A lower bound on the ²S energy of In⁴⁴⁺, starting from three moments of the distance between electrons

In In⁴⁴⁺, N = 5 electrons move around a fixed nucleus of charge Z = 49. In atomic units their nonrelativistic Hamiltonian is H = Σ h_i + Σ 1/r_ij, with h = −½∇² − Z/r and the second sum over the 10 pairs. We bound E, the lowest energy with total spin S = 1/2, orbital angular momentum L = 0 and even parity, in the continuum and not just in a basis set. H conserves those and the z components of S and L, so we fix them all. States and levels of H always mean those of this sector. Working is shown rounded, but the final bounds have been verified in interval arithmetic from the exact integrals. Bounds on E are rounded outwards, and the windows between them come from the printed numbers. Some other working uses unrounded values, so its last digits may not match, and a number printed as zero may only be small.

Shells and pairs
The levels of h are −Z²/2n², which is −1200.5 for the K shell (1s) and −300.125 for the L shell (2s and 2p). Call everything orthogonal to them external, or X. There h ≥ −Z²/18 = −133.4. The lowest occupation of the shells is K²L³, with a one-electron energy of −(11/8)Z² = −3301.375. Its only ²S term comes from the configuration 1s² 2s 2p².

The mean of any function of r₁₂ in a pair state is a combination of the direct and exchange radial integrals F^k and G^k of its k-th Legendre component. For Z = 1 these are:
integral | r₁₂ | 1/r₁₂ | 1/r₁₂²
F⁰(1s,1s) | 35/16 | 5/8 | 2/3
F⁰(1s,2s) | 1007/162 | 17/81 | 0.09007
G⁰(1s,2s) | −896/19683 | 16/729 | 512/10935
F⁰(1s,2p) | 2549/486 | 59/243 | 0.08833
G¹(1s,2p) | −896/2187 | 112/2187 | 256/3645
F⁰(2s,2s) | 2167/256 | 77/512 | 4/105
F⁰(2s,2p) | 2001/256 | 83/512 | 17/420
G¹(2s,2p) | −837/256 | 45/512 | 3/56
F⁰(2p,2p) | 1815/256 | 93/512 | 11/210
F²(2p,2p) | −165/256 | 45/512 | 2/21

They scale as 1/Z, Z and Z². Here are the pair states at Z = 49, with the mean number of pairs that the ²S term has in each.
pair | number | integrals | ⟨r₁₂⟩ | ⟨1/r₁₂⟩ | ⟨1/r₁₂²⟩
1s² ¹S | 1 | F⁰ | 0.04464 | 30.62 | 1601
1s2s ¹S | 1/2 | F⁰ + G⁰ | 0.1259 | 11.36 | 328.7
1s2s ³S | 3/2 | F⁰ − G⁰ | 0.1278 | 9.209 | 103.8
1s2p ¹P° | 1 | F⁰ + (1/3)G¹ | 0.1043 | 12.73 | 268.3
1s2p ³P° | 3 | F⁰ − (1/3)G¹ | 0.1098 | 11.06 | 155.9
2s² ¹S | 0 | F⁰ | 0.1728 | 7.369 | 91.47
2s2p ¹P° | 1/2 | F⁰ + (1/3)G¹ | 0.1373 | 9.379 | 140.1
2s2p ³P° | 3/2 | F⁰ − (1/3)G¹ | 0.1818 | 6.508 | 54.31
2p² ¹S | 1 | F⁰ + (2/5)F² | 0.1394 | 10.62 | 217.2
2p² ³P | 0 | F⁰ − (1/5)F² | 0.1473 | 8.039 | 80.03
2p² ¹D | 0 | F⁰ + (1/25)F² | 0.1442 | 9.073 | 134.9
The pairs 2s² ¹S and 2p² ¹S have the same symmetry. The element between them, −G¹(2s,2p)/√3, is 0.03852 for r₁₂ and −2.486 for 1/r₁₂.

The upper bound
Summed over the pairs, the repulsion is 30.62 + (1/2)·11.36 + (3/2)·9.209 + 12.73 + 3·11.06 + (1/2)·9.379 + (3/2)·6.508 + 10.62 = 121.1, so the hydrogenic state has the energy −3180.3. With Z − q in place of Z in its orbitals, it has −(11/8)(Z² − q²) + 2.472(Z − q). That is least at q = 0.899, and gives E ≤ −3181.3. Hydrogenic orbitals with the separate charges 48.6 for 1s, 47.6 for 2s and 46.6 for 2p, made orthogonal in order of n, give E ≤ −3182.2.

A first lower bound
Bazley's inequality says that 1/r₁₂ ≥ Π(Π r₁₂ Π)⁻¹Π for any projector Π on pair states. For each pair we may choose Π according to where the other electrons are, since that commutes with everything that acts on the pair. Take Π to project on the KK, KL or LL pair states, whichever makes the number of K electrons 2. The resulting Hamiltonian conserves the occupation of the shells. With two K electrons, each pair within the K and L shells keeps a repulsion of 1/⟨r₁₂⟩. The exception is 2s² ¹S with 2p² ¹S, whose 2 × 2 matrix has to be inverted. That gives them 6.169 and 7.643, with −1.704 between them. All other pairs keep nothing.

In K²L³ the repulsion kept is 22.40 + (1/2)·7.941 + (3/2)·7.826 + 9.592 + 3·9.105 + (1/2)·7.285 + (3/2)·5.502 + 7.643 = 94.6, which gives an energy of −3206.8. In K²L²X, the K and L electrons must have spin 0 or 1. Of such terms, 1s² 2s² with 1s² 2p² ¹S keeps the least repulsion, 22.40 + 7.941 + 3·7.826 + 6.169 = 60.0 in 1s² 2s², likewise 67.0 in 1s² 2p², and −1.7 between them. The lower eigenvalue of that matrix is 59.6. In the same way, each other occupation that occurs in the sector has a floor under its energy.
occupation | one-electron energy ≥ | lowest term | repulsion kept | floor
K²L²X | −3134.6 | 1s² 2s² with 1s² 2p² ¹S | 59.6 | −3075.0
K²LX² | −2967.9 | 1s² 2s ²S | 38.1 | −2929.8
KL⁴ | −2401.0 | – | 0 | −2401.0
KL³X | −2234.3 | – | 0 | −2234.3
KL²X² | −2067.5 | – | 0 | −2067.5
L⁵ | −1500.6 | – | 0 | −1500.6
L⁴X | −1333.9 | – | 0 | −1333.9
L³X² | −1167.2 | – | 0 | −1167.2
Of the remaining occupations that symmetry doesn't rule out, K²X³ has the lowest floor, −2778.8.
Every floor is higher, so E ≥ −3206.9.

Spending the spare energy
The other occupations have energy to spare, and we can trade it for more repulsion in the lowest one. Write V = 1/r₁₂, W = Π(Π r₁₂ Π)⁻¹Π and Q = 1 − Π. Bazley's inequality loses Δ = ΠVΠ − W. For any operator Y, expanding (1 − r₁₂Y)†V(1 − r₁₂Y) ≥ 0 gives V ≥ Y + Y† − Y†r₁₂Y. With Y = (1 − τ)W + τVΠ, that is V ≥ ΠVΠ − (1 − τ)²Δ + τ(QVΠ + ΠVQ). The last term takes the pair out of Π, and we remove it by completing a square with any κ > 0:
V ≥ ΠVΠ − (1 − τ)²Δ − τ²σ²/κ − κQ, where σ² = ΠV²Π − (ΠVΠ)².
The best τ is Δκ/(Δκ + σ²), which recovers τΔ. In return, a pair that is outside Π now attracts with strength κ. We use this only where the other electrons' shells are those of K²L³ less a pair in Π, with its own κ and τ for KK, KL and LL pairs, and keep Bazley's inequality elsewhere.

For example, 1s2p ³P° has Δ = 11.06 − 1/0.1098 = 1.96 and σ² = 155.9 − 11.06² = 33.5. For small κ a class of pairs recovers about κΔ²/σ². Q can be divided as well. Let a pair with both electrons external pay κ′ in place of κ. If σ′² is the share of σ² that comes from such states, then σ²/κ becomes (σ² − σ′²)/κ + σ′²/κ′. Finding σ′² takes further exact integrals, beyond the three moments. Summed over the pairs:
pairs | Δ | σ² | σ′² | Δ²/σ²
KK | 8.22 | 663 | 460 | 0.10
KL | 12.8 | 335 | 124 | 0.49
LL | 5.54 | 142 | 99.9 | 0.22

Each other occupation pays for every pair whose removal leaves the same shells as removing a pair from K²L³. Its spare energy, the height of its floor above −3206.8, has to cover both that payment and the gain in the bound.
occupation | spare energy | payment
K²L²X | 131.8 | 2κ_KL + 2κ_LL
K²LX² | 277.0 | κ′_LL
KL⁴ | 805.8 | 4κ_KK + 6κ_KL
KL³X | 972.6 | κ_KK + 3κ_KL
KL²X² | 1139 | κ′_KL
L⁵ | 1706 | 10κ_KK
L⁴X | 1873 | 4κ_KK
L³X² | 2040 | κ′_KK

The occupation with the least to spare for each payment is K²L²X. A unit of its spare energy buys at first 0.49/2 = 0.24 from KL pairs or 0.22/2 = 0.11 from LL pairs, if κ′ = κ. It pays nothing for KK pairs, so only the other occupations limit κ_KK. We optimize the prices in several forms, to two digits, and note which occupation has the least left over.
form | κ_KK | κ_KL | κ_LL | κ′_KK | κ′_KL | κ′_LL | least left over | gain
all equal | 29 | 29 | 29 | 29 | 29 | 29 | K²L²X | 11.8
only KK pairs | 170 | 0 | 0 | 170 | 0 | 0 | L⁵ | 5.6
only KK and KL pairs | 100 | 59 | 0 | 100 | 59 | 0 | K²L²X | 13.4
only KK and LL pairs | 160 | 0 | 61 | 160 | 0 | 61 | K²L²X | 9.4
κ′ = κ in each class | 140 | 37 | 21 | 140 | 37 | 21 | K²L²X | 15.2
all free | 130 | 39 | 17 | 2000 | 1100 | 250 | K²L²X | 19.3

The proof
KK pairs: σ²/κ is 203/130 + 460/2000 = 1.79, so take τ = 0.82 ≈ 8.22/(8.22 + 1.79). The loss is 0.18²·8.22 + 0.82²·1.79 = 1.47.
KL pairs: σ²/κ is 211/39 + 124/1100 = 5.52, so take τ = 0.70 ≈ 12.8/(12.8 + 5.52). The loss is 0.30²·12.8 + 0.70²·5.52 = 3.86.
LL pairs: σ²/κ is 42.3/17 + 99.9/250 = 2.89, so take τ = 0.66 ≈ 5.54/(5.54 + 2.89). The loss is 0.34²·5.54 + 0.66²·2.89 = 1.90.
So K²L³ keeps a repulsion of 121.1 − 7.2 = 113.9, for an energy of −3187.5. After paying, the lowest other floors are −3075.0 − 2·39 − 2·17 = −3187.0 for K²L²X, −2929.8 − 250 = −3179.8 for K²LX² and −2067.5 − 1100 = −3167.5 for KL²X².

Result
−3187.5 ≤ E ≤ −3182.2. The window of 5.3 is 4.4% of the hydrogenic state's repulsion, where Bazley's inequality alone left 24.7. For comparison, we try the hydrogenic states of six other terms, each at its best q. Only 1s² 2s² 2p with 1s² 2p³ ²P° comes out below our window. It has a repulsion of 2.328Z, so with q = 0.846 its energy is at most −3188.3. That proves that the lowest ²S state lies at least 0.8 above the lowest ²P° state.